An image state above a dielectric film

A film of thickness d = 20 and permittivity 11/9 lies on a metal, so v = 0.025/z + 0.2475Σ (−0.1)ⁿ⁻¹/(z + 20n) over n ≥ 1. In atomic units H = −½ d²/dz² + V on the continuum z > 0, with a hard wall at 0 and V = −v. Enclose E, the lowest level.

Bounds are rounded outwards (lower ones down, upper ones up), and coefficients so as to raise the parabola. Gaps and percentages come from the printed numbers.

Near 0, v ≈ 0.025/z + 0.01179, and far out v ≈ 0.25/z − (45/11)/z². Since V ≥ −0.25/z, the Coulomb level with no nodes, n = 1, gives E ≥ −0.25²/(2·1²) = −1/32. V is concave in z², so it lies below the parabola −0.00849 + 0.00000381z² that touches at z = 23. Its frequency is ω = √0.00000762, so E ≤ −0.00849 + 1.5ω ≤ −0.00434.

The positive function ψ = z (z + 17)^(1.309) exp(−0.102z) has
  Hψ/ψ = V − 0.005202 + 0.025/z + 0.210518/(z + 17) − 0.2022405/(z + 17)².
Interval arithmetic shows that this exceeds −0.0055 everywhere, so by Barta's theorem E does too.
Some values, each from the unrounded v:
z | z·v | V | parabola | Hψ/ψ
0.6 | 0.0319 | −0.0531 | −0.00849 | −0.00534
2 | 0.0464 | −0.0232 | −0.00847 | −0.00538
5 | 0.0719 | −0.0144 | −0.00839 | −0.00544
10 | 0.103 | −0.0103 | −0.00811 | −0.00547
20 | 0.141 | −0.00705 | −0.00697 | −0.00546
30 | 0.164 | −0.00546 | −0.00506 | −0.00544
50 | 0.189 | −0.00378 | 0.00104 | −0.00539
100 | 0.215 | −0.00215 | 0.0296 | −0.00532

Temple's E ≥ ⟨H⟩ − variance/(ρ − ⟨H⟩) needs a floor ρ under all but one level. Counting nodes in a staircase below V gives ρ = −0.00265. The trial φ = z (1 + 0.07z)exp(−0.095z) has Hφ = z (0.0070375 − 0.000315875z)exp(−0.095z) + (V + 0.025/z)φ, so ⟨H⟩ ≈ 0.002126 − 0.007576 = −0.005450, the first term being kinetic, with variance 7.90e-9. Subtracting 7.90e-9/0.0028 gives E ≥ −0.005453.

Lehmann's and Ritz's bounds from z (1 + (α − 0.025)z)exp(−αz), with a geometric sequence of α chosen afresh in each row. The moments (uncertified) are Ritz's, and the variance is that of the mixture with the highest Temple bound. Gaps are relative to the binding at the best upper bound.
functions | first α | ratio | ⟨z⟩ | ⟨v⟩ | variance | lower | upper | gap/binding | seconds, given the α
1 | 0.095 | – | 21.7 | 0.00758 | 7.9e-9 | −0.0054528 | −0.0054499 | 5.3e-4 | 0.01
2 | 0.076 | 1.2 | 21.3 | 0.00765 | 3.6e-9 | −0.00545232 | −0.00545151 | 1.5e-4 | 0.01
3 | 0.089 | 1.2 | 21.3 | 0.00765 | 1.1e-10 | −0.0054516821 | −0.0054516742 | 1.4e-6 | 0.02
5 | 0.1 | 1.2 | 21.3 | 0.00765 | 8.9e-12 | −0.00545168061 | −0.00545168030 | 5.7e-8 | 0.02

So −0.00545168061 ≤ E ≤ −0.00545168030. Half of the variance comes from z < 35 with one function, and from z < 60 with 5. Relative to the binding energy, the earlier lower bounds fall short of the best upper one by 473% (Coulomb) and 0.89% (Barta). The state is bound by about 148 meV, 1.1 nm above the wall on average.

Some low levels:
level | parabola | lower | upper
1 | −0.00434 | −0.0054517 | −0.0054516
2 | −0.001651 | −0.0026039 | −0.0026038
3 | −0.00083 | −0.0015508 | −0.0015507
4 | −0.000488 | −0.0010327 | −0.0010326
The first two levels' upper bounds give binding energies in the ratio 2.1, against 4 for 1/z.